Bounds on the magnetization curve of the spin-1/2 Heisenberg antiferromagnet on the J₁–J₂ body-centred cubic lattice, J = (1, 1/3)

Spins 1/2 sit on the infinite J₁–J₂ body-centred cubic lattice. Its 3D cell has one site (A), and A(1,0,0) is A shifted by (1,0,0) cells. Each cell's seven bonds form two symmetry classes:
class 1, J₁ = 1: A–A(1,0,0), A–A(0,1,0), A–A(0,0,1), A–A(1,1,1) (first neighbours, making a connected net)
class 2, J₂ = 1/3: A–A(1,1,0), A–A(1,0,1), A–A(0,1,1) (second neighbours, making separate nets)
H = Σ J Sᵢ·Sⱼ − h Σ Sᶻᵢ counts each bond once, with ħ = 1. Bound the ground-state energy per site e at every h ≥ 0, and the field h* at which all spins become polarized.

Decimal bounds and ranges are rounded outwards (lower ends down, upper ends up). Gaps come from the rounded bounds.

Let c₁, c₂ be the mean of ⟨S·S⟩ over each class, and m that of ⟨Sᶻ⟩. Then e = 4c₁ + c₂ − hm. A piece with total spin T has Tᶻ ≤ T, so any rising line under its levels, plotted against T, is an operator inequality in Tᶻ. Averaged over the piece's symmetry copies, it holds for these means in any state. S₁, S₂, … are a piece's spins as listed, and a sum of spins shares its letter with its quantum number.

The bond A–A(1,0,0) has levels −3/4, 1/4 at T = 0, 1, so c₁ ≥ max[−3/4, 2m − 3/4].
The bond A–A(1,1,0) likewise gives c₂ ≥ max[−3/4, 2m − 3/4].
(a) On the triangular bipyramid {A, A(1,0,0), A(0,−1,−1), A(0,−1,0), A(0,0,−1)}, K = S₄+S₅ and T = S₁+S₂+S₃+K give S₁·S₂ + S₁·S₃ + S₁·K + S₂·S₃ + S₂·K + S₃·K = (1/2)T(T+1) − (1/2)K(K+1) − 9/8. Its lowest level for each T is −7/4, −1/4, 9/4 at T = 1/2, 3/2, 5/2, and Tᶻ averages to 5m. So
  6c₁ + 3c₂ ≥ max[−7/4, (15/2)m − 5/2, (25/2)m − 4].
(b) On the eight-arm star {A, A(1,0,0), A(−1,0,0), A(0,1,0), A(0,−1,0), A(0,0,1), A(0,0,−1), A(1,1,1), A(−1,−1,−1)}, K = S₂+…+S₉ and T = S₁+K give S₁·K = (1/2)T(T+1) − (1/2)K(K+1) − 3/8. Its lowest level for each T is −1, −3/2, −2, −5/2, 2 at T = 1/2, 3/2, 5/2, 7/2, 9/2, and Tᶻ averages to 9m. So
  8c₁ ≥ max[−5/2, (81/2)m − 73/4].

Minimizing e under these, with c₁ ≤ 1/4, c₂ ≤ 1/4 and |m| ≤ 1/2, gives a broken line:
h | optimal c₁, c₂ | optimal m | e ≥
0 to 5/2 | −5/16, 1/24 | 1/10 | −29/24 − (1/10)h
5/2 to 5 | −5/16, 1/4 | 11/60 | −1 − (11/60)h
5 to 13/2 | −7/36, 1/4 | 5/18 | −19/36 − (5/18)h
13/2 to 49/6 | −3/20, 13/60 | 3/10 | −23/60 − (3/10)h
above 49/6 | 1/4, 1/4 | 1/2 | 5/4 − (1/2)h
As e is concave in h, and its slope is at least −1/2, only the corners need proof, each by a positive combination of the inequalities:
  h = 0: e = (2c₁ + c₂) + 2c₁ ≥ −7/12 − 5/8 = −29/24
  h = 5/2: e = (1/2)(4c₁ + 2c₂ − 5m) + 2c₁ ≥ −5/6 − 5/8 = −35/24
  h = 5: e = (−c₂) + (4c₁ + 2c₂ − 5m) ≥ −1/4 − 5/3 = −23/12
  h = 13/2: e = 2(c₁ − 2m) + (1/2)(4c₁ + 2c₂ − 5m) ≥ −3/2 − 5/6 = −7/3
  h = 49/6: e = 2(c₁ − 2m) + (1/6)(12c₁ + 6c₂ − 25m) ≥ −3/2 − 4/3 = −17/6

Trial states give upper bounds. In the cone state the spins have an azimuth advancing by 180°, 180° and 180° per cell along the axes, and one polar angle θ. So e ≤ −(3/4) sin²θ + (5/4) cos²θ − (1/2)h cos θ, which is least at cos θ = (1/8)h, up to 1.
State 1 has all spins up: c₁ = 1/4, c₂ = 1/4 and m = 1/2, so e ≤ 5/4 − (1/2)h.

The pieces are added one at a time below. Gaps are relative to 0.750, the size of the trial energy at h = 0. The last column is what the inequalities allow once e is at most the trial energy, before that is rounded.
h | e ≥ from bonds | with (a) | with (b) | e ≤ | gap | m over its saturated value
0 | −3.750 | −1.417 | −1.209 | −0.750 (cone) | 61% | ≤ 0.47
2 | −3.750 | −1.617 | −1.409 | −0.875 (cone) | 71% | ≤ 0.64
4 | −3.750 | −1.817 | −1.734 | −1.250 (cone) | 65% | 0.02 to 0.76
6 | −3.750 | −2.195 | −2.195 | −1.875 (cone) | 43% | 0.23 to 0.89
8 | −3.750 | −2.784 | −2.784 | −2.750 (state 1) | 4.5% | 0.55 to 1.00

Above h = 49/6 the lower bound equals the polarized state's energy, so h* ≤ 49/6. The cone is lower than that state up to h = 8. So 8.000 ≤ h* ≤ 8.167.